Weighted clusters for a compass-type model on the J₁–J₂ body-centred cubic lattice, K = (−1, −1)

Spins 1/2 with Pauli matrices σ = (X, Y, Z) sit on the infinite J₁–J₂ body-centred cubic lattice. Its 3D cell has two sites (A1, A2), and A2(−1,0,0) is A2 shifted by (−1,0,0) cells. Each cell's 14 bonds form two symmetry classes:
class 1, K₁ = −1: x-bonds A1–A2, A1–A2(−1,0,0), A1–A2(0,−1,0), A1–A2(0,0,1), A1–A2(−1,−1,0), A1–A2(−1,0,1), A1–A2(0,−1,1), A1–A2(−1,−1,1) (first neighbours, making a connected net)
class 2, K₂ = −1: y-bonds A1–A1(1,0,0), A1–A1(0,1,0), A1–A1(0,0,1); z-bonds A2–A2(1,0,0), A2–A2(0,1,0), A2–A2(0,0,1) (second neighbours, making separate nets)
H = Σ K σᵞᵢσᵞⱼ counts each bond once. Here γ is the bond's own axis. Bound the ground-state energy per site, e.

Bounds are rounded outwards (lower ones down, upper ones up), and a tiny safety margin can shift even round values. Unless stated otherwise, gaps and percentages come from the printed numbers.

Let k₁, k₂ be the means of ⟨σᵞσᵞ⟩ over each class. Then e = −4k₁ − 3k₂. A symmetry that permutes the bonds' axes permutes X, Y and Z with them, by a rotation that includes time reversal if the permutation is odd. A site's half of its bonds splits by axis into anticommuting sums, with norms (4, 3) at A1. Their squares add, so e ≥ −√(4² + 3²) ≥ −5.0000.

Any state bounds e from above. These repeat a unit along the given cell vectors, perhaps with commuting or disjoint gates on top, so that interval arithmetic can evaluate them on the infinite lattice.
optimized unit | repeated by | e ≤
two unentangled spins | (1,0,0) (0,1,0) (0,0,1) | −4 + 10⁻⁶
two spins with 14 commuting gates exp(−iθSᶻSᶻ), one a bond, in local axes | (1,0,0) (0,1,0) (0,0,1) | −4.0928
one 16-site cluster | (2,0,0) (0,2,0) (0,0,2) | −4.0476
one 16-site cluster joined by four 4-site gates | (2,0,0) (0,2,0) (0,0,2) | −4.0632

For Anderson's cluster bound, spread one cell's total couplings, −8 for k₁ and −6 for k₂, over the matching terms in a cluster, to make an operator W. Averaged over its symmetry copies, ⟨W⟩ = 2e in the ground state, so e ≥ λ/2 for its lowest eigenvalue λ. The weights can be tuned, and other terms added with weights that cancel over equivalent places, since neither changes that average. These are six of 49 clusters tried with tuned weights, each the best trade-off of bound and simplicity in its size range, except IV, picked as a weaker contrast:
I, a triangle with two of its 25 neighbours: A1, A2, A1(1,0,0), A2(1,0,0), A2(−1,0,0)
II, a tetrahedron with three of its 28 neighbours: A1, A2, A1(1,0,0), A2(0,0,1), A2(0,−1,0), A1(0,1,0), A1(1,1,0)
III, a class-2 square with five of its 34 neighbours: A1, A1(1,0,0), A1(1,1,0), A1(0,1,0), A2, A2(1,0,0), A2(−1,0,0), A2(0,1,0), A2(0,−1,0)
IV, A1 with eight of its 14 neighbours: A1, A2, A2(−1,0,0), A2(0,−1,0), A2(0,0,1), A2(−1,−1,0), A2(−1,0,1), A2(0,−1,1), A2(−1,−1,1)
V, a triangle with eight of its 25 neighbours: A1, A2, A1(1,0,0), A2(0,−1,0), A2(0,0,1), A2(1,0,0), A2(−1,0,0), A1(0,1,0), A1(0,0,−1), A1(1,1,0), A1(1,0,−1)
VI, a triangle with eleven of its 25 neighbours: A1, A2, A1(1,0,0), A2(0,−1,1), A2(0,−1,0), A2(0,0,1), A2(1,0,0), A2(−1,0,0), A1(0,1,0), A1(0,0,−1), A1(1,1,0), A1(1,0,−1), A2(0,1,0), A2(0,0,−1)

The table has certified lower bounds on e, with the number of free weights in brackets. The gap is from a row's best bound to the best trial state's energy, relative to that energy's magnitude, 4.0928.
cluster | sites | bonds by class | equal weights | tuned weights | added pair terms | added four-site terms | gap | seconds
I | 5 | 4+3 | −4.5523 | −4.5487 (2) | −4.4204 (8) | −4.4130 (16) | 7.8% | 0.1
II | 7 | 10+6 | −4.3971 | −4.3539 (8) | −4.3474 (29) | not run | 6.2% | 0.6
III | 9 | 12+8 | −4.3150 | −4.2631 (2) | −4.2149 (11) | −4.2088 (88) | 2.8% | 2
IV | 9 | 8+12 | −4.4962 | none free | −4.4962 (1) | none free | 9.9% | 0.4
V | 11 | 20+11 | −4.2983 | −4.2168 (9) | −4.1896 (44) | not run | 2.4% | 9
VI | 14 | 26+15 | −4.2558 | −4.1800 (13) | −4.1295 (83) | not run | 0.90% | 66
On VI, tuned weights close 47% of the gap from −4.2558 and added pair terms 31%. The 7 sites of II beat the 9 of IV by 0.1488.

Number the sites of VI from 1 to 14. Each row's terms share its weight evenly.
for | terms | equal weight | mean in a ground state of that W | tuned weight
k₁ | 1–2, 2–3 | −8/13 | 0.880 | −3.4
k₁ | 1–4, 3–4 | −8/13 | 0.902 | 0
k₁ | 1–5, 1–6, 3–5, 3–6 | −16/13 | 0.916 | −1.8
k₁ | 1–8, 3–7 | −8/13 | 0.941 | −1.4
k₁ | 2–9, 2–10, 2–11, 2–12 | −16/13 | 0.888 | −2.4
k₁ | 5–10, 5–12, 6–9, 6–11 | −16/13 | 0.925 | 0.8
k₁ | 7–11, 7–12, 8–9, 8–10 | −16/13 | 0.950 | 0.7
k₁ | 9–13, 10–14, 11–13, 12–14 | −16/13 | 0.945 | −0.5
k₂ | 1–3 | −0.4 | 0.171 | −0.8
k₂ | 1–9, 1–10, 3–11, 3–12 | −1.6 | 0.174 | −1.7
k₂ | 2–5, 2–6 | −0.8 | 0.177 | −1.2
k₂ | 2–7, 2–8 | −0.8 | 0.177 | −1.1
k₂ | 2–13, 2–14 | −0.8 | 0.202 | −1
k₂ | 4–5, 4–6 | −0.8 | 0.251 | −0.1
k₂ | 9–11, 10–12 | −0.8 | 0.190 | −0.1
Equal weights let k₁ be 0.880 on 1–2 but 0.950 on the equivalent 7–11. Tuning gives these two terms the weights −1.7 and 0.18, and both means become 0.929 in a mixture of the tuned W's lowest states. With these rounded weights, interval Cholesky factorization proves W ≥ −8.3607, so e ≥ −4.1804. The table's −4.1800 comes from a separate certificate, with the weights tuned to seven decimals.

That optimum still tells apart operators that the lattice makes equivalent. Added terms equalize the sets (a), (b) and (c) in turn, each the best of up to four tried, using 20 of the 70 further free weights.
set | added terms | mean just before its turn | weight
(a) | X₁X₃ | 0.955 | 0.37
(a) | X₁X₉, X₃X₁₁, X₁X₁₀, X₃X₁₂ | 0.956 | 1.66
(a) | X₂X₆, X₂X₅ | 0.930 | −1.08
(a) | X₂X₇, X₂X₈ | 0.928 | −1.02
(a) | X₂X₁₃, X₂X₁₄ | 0.923 | −1.01
(a) | X₄X₆, X₄X₅ | 0.937 | 0.24
(a) | X₉X₁₁, X₁₀X₁₂ | 0.962 | 0.84
(b) | Z₁Z₁₁, Z₁Z₁₂, Z₃Z₉, Z₃Z₁₀ | −0.051 | 0.04
(b) | Y₂Y₄ | −0.0003 | 0.63
(b) | Y₅Y₆ | −0.056 | −0.06
(b) | Y₅Y₇, Y₆Y₇, Y₅Y₈, Y₆Y₈ | −0.064 | −0.22
(b) | Y₅Y₁₄, Y₆Y₁₃ | −0.064 | −0.11
(b) | Y₈Y₁₃, Y₈Y₁₄, Y₇Y₁₃, Y₇Y₁₄ | −0.079 | −0.23
(b) | Z₉Z₁₀, Z₁₁Z₁₂ | −0.078 | 0.01
(b) | Y₁₃Y₁₄ | −0.079 | −0.06
(c) | X₁X₁₁, X₁X₁₂, X₃X₉, X₃X₁₀ | 0.958 | 0.52
(c) | X₂X₄ | 0.941 | −0.25
(c) | X₅X₆ | 0.939 | −0.12
(c) | X₅X₇, X₆X₇, X₅X₈, X₆X₈ | 0.939 | −0.2
(c) | X₅X₁₄, X₆X₁₃ | 0.939 | −0.07
(c) | X₈X₁₃, X₈X₁₄, X₇X₁₃, X₇X₁₄ | 0.939 | −0.07
(c) | X₉X₁₀, X₁₁X₁₂ | 0.959 | 0.19
(c) | X₁₃X₁₄ | 0.939 | 0
The 15 earlier weights are now −3.48, 0, 0.01, 0.2, −5.88, 0.33, 0.34, 0.48, −0.07, −0.34, −1.82, −1.76, −1.75, −0.08, −0.18. With this rounding, W ≥ −8.2601, so e ≥ −4.1301, a gain of 0.0503. With unrounded weights, the three steps bring 68%, 23% and 9% of the gain. The table's −4.1295 comes from a separate certificate, with all 83 free weights tuned to seven decimals.

The best lower bound is the table's entry for VI with added pair terms, whose certificate isn't printed. So −4.1295 ≤ e ≤ −4.0928, which is 0.0928 to 0.1295 below the unentangled state's −4.
uncertified mean | optimum of cluster VI | best trial state | difference × coefficient in e
k₁ | 0.9447 | 0.9772 | −0.1300
k₂ | 0.1168 | 0.0613 | 0.1665
The last column adds up to 0.0365, which differs from cluster VI's gap of 0.0367 as its optimum's means are only approximate.

Retuning cluster V, without added terms, at other values of K₂ gives these bounds, beside its uncertified means:
K₂ | e ≥ | k₁ | k₂
−1.75 | −5.4714 | 0.16 | 0.92
−1.5 | −4.8210 | 0.34 | 0.77
−1.25 | −4.4042 | 0.77 | 0.35
−0.75 | −4.1100 | 0.97 | 0.11
−0.5 | −4.0453 | 0.99 | 0.06
0 | −4.0001 | 1.00 | 0.00
Used as a trial state at another K₂, the original ground state has energy e + (3k₂)(K₂ + 1), which can't be below that row's bound. Since e ≤ −4.0928, K₂ = −0.5 gives k₂ ≥ (−4.0453 + 4.0928)/1.5 ≥ 0.031 and K₂ = −1.25 gives k₂ ≤ (−4.4042 + 4.0928)/(−0.75) ≤ 0.416.